Sharing the field among bonds: the XYZ model in a field on a tree of six sites

Each site has a spin ½ with Pauli matrices X, Y, Z, and a string is a product of these. Enclose the lowest eigenvalue E₀ of
  (a) H = −5X₁X₂ − Y₁Y₂ + 2Z₁Z₂ + 4X₂X₃ + Y₂Y₃ + Z₂Z₃ − 5X₃X₄ − Y₃Y₄ + 2Z₃Z₄ + 4X₄X₅ − Y₄Y₅ + Z₄Z₅ + 4X₄X₆ − Y₄Y₆ + Z₄Z₆ − Z₁ − 8Z₂ − Z₃ − 4Z₄ − 8Z₅ − 8Z₆
  (b) H = 3X₁X₂ + 2Z₁Z₂ − 3X₂X₃ + Y₂Y₃ + 2Z₂Z₃ + 3X₃X₄ + Y₃Y₄ + 2Z₃Z₄ + 3X₄X₅ − Y₄Y₅ + Z₄Z₅ + 3X₄X₆ − Y₄Y₆ + Z₄Z₆ − 3Z₁ − 2Z₂ − 6Z₃ − 3Z₄ − 3Z₅ − 3Z₆

Bounds are rounded outwards (lower ones down, upper ones up). Percentages come from the rounded numbers as printed.

(a) Giving each term its own lowest eigenvalue, E₀ ≥ −64. On one bond, ZZ = q = ±1 is conserved, so YY = −qXX and the second Z is q times the first. That leaves two anticommuting strings, so xXX + yYY + zZZ with fields −b and −b′ has the lowest level qz − √((x − qy)² + (b + qb′)²), listed below for q = 1 and then −1. Each site's field may be divided among its bonds so as to raise the total. Split H into the left sides of
  −5X₁X₂ − Y₁Y₂ + 2Z₁Z₂ − Z₁ − 4Z₂ ≥ min(2 − √(4² + 5²), −2 − √(6² + 3²)) = −2 − 3√5
  4X₂X₃ + Y₂Y₃ + Z₂Z₃ − 4Z₂ − (3/2)Z₃ ≥ min(1 − √(3² + (11/2)²), −1 − √(5² + (5/2)²)) = −1 − 5√5/2
  −5X₃X₄ − Y₃Y₄ + 2Z₃Z₄ + (1/2)Z₃ − (5/2)Z₄ ≥ min(2 − √(4² + 2²), −2 − √(6² + 3²)) = −2 − 3√5
  4X₄X₅ − Y₄Y₅ + Z₄Z₅ − Z₄ − 8Z₅ ≥ min(1 − √(5² + 9²), −1 − √(3² + 7²)) = 1 − √106
  4X₄X₆ − Y₄Y₆ + Z₄Z₆ − (1/2)Z₄ − 8Z₆ ≥ min(1 − √(5² + (17/2)²), −1 − √(3² + (15/2)²)) = −1 − 3√29/2
So E₀ ≥ −5 − 17√5/2 − 3√29/2 − √106 ≥ −42.3800.

For an upper bound, start from the state with Z₁ = Z₃Z₄ = −1, Z₂ = X₃X₄ = Z₅ = Z₆ = 1. With c = cos θ and s = sin θ, U = exp(iθG/2) has U†PU = cP + i·sPG if P anticommutes with G. Apply U in turn for
  G = Y₁X₂, c₁ = 4/5, s₁ = 3/5
  G = X₄Y₆, c₂ = 12/13, s₂ = 5/13
  G = X₄Y₅, c₃ = 12/13, s₃ = 5/13
  G = X₂Y₃Z₄, c₄ = 40/41, s₄ = −9/41
Only products of the fixed strings have nonzero means in the starting state, so ⟨X₁X₂⟩ = s₁ = 3/5, ⟨Y₁Y₂⟩ = s₁c₄ = 24/41, ⟨Z₁Z₂⟩ = −c₄ = −40/41, ⟨X₂X₃⟩ = c₂c₃s₄ = −1296/6929, ⟨Y₂Y₃⟩ = ⟨Z₂Z₃⟩ = ⟨Y₄Y₅⟩ = ⟨Z₄Z₅⟩ = ⟨Y₄Y₆⟩ = ⟨Z₄Z₆⟩ = ⟨Z₃⟩ = ⟨Z₄⟩ = 0, ⟨X₃X₄⟩ = 1, ⟨Y₃Y₄⟩ = c₂c₃c₄ = 5760/6929, ⟨Z₃Z₄⟩ = −c₂c₃c₄ = −5760/6929, ⟨X₄X₅⟩ = −s₃c₄ = −200/533, ⟨X₄X₆⟩ = −s₂c₄ = −200/533, ⟨Z₁⟩ = −c₁ = −4/5, ⟨Z₂⟩ = c₁c₄ = 32/41, ⟨Z₅⟩ = c₃ = 12/13, ⟨Z₆⟩ = c₂ = 12/13. This gives ⟨H⟩ = −5·(3/5) − 24/41 + 2·(−40/41) + 4·(−1296/6929) − 5 − 5760/6929 + 2·(−5760/6929) + 4·(−200/533) + 4·(−200/533) + 4/5 − 8·(32/41) − 8·(12/13) − 8·(12/13) ≤ −36.9936.

Hence −42.3800 ≤ E₀ ≤ −36.9936, a gap of 15% of the trial energy's depth below the spectrum's mean (at 0). Numerically (uncertified) E₀ ≈ −38.0402, so the lower bound has 81% of the slack.

(b) Term by term, E₀ ≥ −47. Split H into the left sides of
  3X₁X₂ + 2Z₁Z₂ − 3Z₁ − (3/2)Z₂ ≥ min(2 − √(3² + (9/2)²), −2 − √(3² + (3/2)²)) = −2 − 3√5/2
  −3X₂X₃ + Y₂Y₃ + 2Z₂Z₃ − (1/2)Z₂ − (3/2)Z₃ ≥ min(2 − √(4² + 2²), −2 − √(2² + 1²)) = −2 − √5
  3X₃X₄ + Y₃Y₄ + 2Z₃Z₄ − (9/2)Z₃ − 2Z₄ ≥ min(2 − √(2² + (13/2)²), −2 − √(4² + (5/2)²)) = −2 − √89/2
  3X₄X₅ − Y₄Y₅ + Z₄Z₅ − (1/2)Z₄ − 3Z₅ ≥ min(1 − √(4² + (7/2)²), −1 − √(2² + (5/2)²)) = 1 − √113/2
  3X₄X₆ − Y₄Y₆ + Z₄Z₆ − (1/2)Z₄ − 3Z₆ ≥ 1 − √113/2
So E₀ ≥ −4 − 5√5/2 − √89/2 − √113 ≥ −24.9374.

For an upper bound, take these blocks side by side (unnormalized, with Z = 1 on ↑):
  2|↑↑⟩ − 4|↑↓⟩ + 2|↓↑⟩ − |↓↓⟩ on sites 1 and 2, with ⟨Z₁⟩ = 3/5, ⟨X₂⟩ = ⟨X₁X₂⟩ = −4/5, ⟨Y₂⟩ = 0, ⟨Z₂⟩ = −9/25, ⟨Z₁Z₂⟩ = −3/5
  4|↑↑⟩ + 5|↑↓⟩ − 2|↓↑⟩ − |↓↓⟩ on sites 3 and 4, with ⟨X₃⟩ = −13/23, ⟨Y₃⟩ = ⟨Y₄⟩ = 0, ⟨Z₃⟩ = 18/23, ⟨X₄⟩ = 22/23, ⟨Z₄⟩ = −3/23, ⟨X₃X₄⟩ = −14/23, ⟨Y₃Y₄⟩ = ⟨Z₃Z₄⟩ = −6/23
  3|↑⟩ − |↓⟩ on site 5, with ⟨X₅⟩ = −3/5, ⟨Y₅⟩ = 0, ⟨Z₅⟩ = 4/5
  3|↑⟩ − |↓⟩ on site 6, with ⟨X₆⟩ = −3/5, ⟨Y₆⟩ = 0, ⟨Z₆⟩ = 4/5
A term's mean is the product of its parts' means in the blocks. This gives ⟨H⟩ = 3·(−4/5) + 2·(−3/5) − 3·(−4/5)·(−13/23) + 2·(−9/25)·(18/23) + 3·(−14/23) − 6/23 + 2·(−6/23) + 3·(22/23)·(−3/5) + (−3/23)·(4/5) + 3·(22/23)·(−3/5) + (−3/23)·(4/5) − 3·(3/5) − 2·(−9/25) − 6·(18/23) − 3·(−3/23) − 3·(4/5) − 3·(4/5) = −2526/115 ≤ −21.9652.

Hence −24.9374 ≤ E₀ ≤ −21.9652, a gap of 14% of the trial energy's depth below the spectrum's mean (at 0). Numerically E₀ ≈ −22.4245, so the lower bound has 85% of the slack.